Saturation field of competing exchange on a bond-depleted checkerboard lattice, J = (1, −1, 0.8)

Spins 1/2 sit on an infinite checkerboard lattice with 1/3 of its bonds removed. Its 2D cell has four sites (A1, A2, B1, B2), and B2(0,−1) is B2 shifted by (0,−1) cells. Each cell's eight bonds form three symmetry classes:
class 1, J₁ = 1: A1–B1, A1–B2, A2–B1, A2–B2(0,−1) (making chains)
class 2, J₂ = −1: A1–A2(−1,0), A1–A2(−1,1) (making chains)
class 3, J₃ = 0.8: B1–B1(1,0), B2–B2(1,0) (making chains)
H = Σ J Sᵢ·Sⱼ − h Σ Sᶻᵢ counts each bond once, with ħ = 1. Bound h*, the least h at which the fully polarized state is a ground state.

Bounds are rounded outwards (lower ones down, upper ones up). Gaps come from the printed bounds.

Let p₁, p₂, p₃ average the singlet projector Π = 1/4 − S·S by class, and n average ν = 1/2 − Sᶻ. A cell's energy exceeds the polarized state's by −4p₁ + 2p₂ − 1.6 p₃ + 4hn. Since 0 ≤ Πᵢⱼ ≤ νᵢ + νⱼ, and the antiferromagnetic couplings sum to 2 at A1 and 3.6 at B1, h* ≤ 3.6.

Give a magnon, or one flipped spin, the amplitudes u = −1, −1, 4, 4 on A1, A2, B1, B2, changing sign with each step along the first axis. A bond's Π is then (Δu)²/2, and by class Σ(Δu)² is 4 × 5² = 100, 2 × 2² = 8 and 2 × 8² = 128. So h* ≥ (100 − 8 + 0.8 × 128)/(2 × 34) = 243/85 > 2.858.

This optimized state lies below the polarized one for h under its entry, by interval arithmetic.
state | h* ≥
one magnon, with Bloch phases (180°, 0°) per cell | 2.859
A search for compact bound states of two, three or four magnons found none that beats one magnon.

Spread the coefficients of −4p₁ + 2p₂ − 1.6 p₃ + 4hn over a cluster to make an operator W, perhaps with added terms whose weights cancel over equivalent places. If W ≥ 0, then summing its symmetry copies shows that no state lies below the polarized one, so h* ≤ h. Here is one of 12 clusters tried with tuned weights, the best trade-off of bound and simplicity in its size range:
I, a square with two of its eight neighbours: A1, B1, B1(−1,0), A2(−1,0), B1(1,0), B1(−2,0)
The table has the best h at which a search by Newton's method certified each, to 0.001, with the number of free weights in brackets.
cluster | sites | equal weights | tuned weights | added pair terms | added three-site terms | gap relative to 2.859 | seconds
I | 6 | 4.075 | 2.860 (2) | 2.860 (4) | 2.860 (5) | 0.035% | 0.6

At h = 2.86, number the sites of I from 1 to 6 and share out these weights evenly:
Π, class 1, total −4: −4 over 1–2, 3–4
Π, class 2, total 2: 2 over 1–4
Π, class 3, total −1.6: −0.3 over 2–3; −1.3 over 2–5, 3–6
ν, A sites, total 5.72: 5.72 over 1, 4
ν, B sites, total 5.72: 4.42 over 2, 3; 1.3 over 5, 6
With 1 to 6 flipped spins, W's lowest levels are 0.00045, 0.064, 1.1, 2.3, 6.7, 11. Interval Cholesky factorization proves W ≥ 0.00045 outside the polarized state, where it vanishes, so h* ≤ 2.86.

So 2.859 ≤ h* ≤ 2.860. The two sides are only 0.001 apart.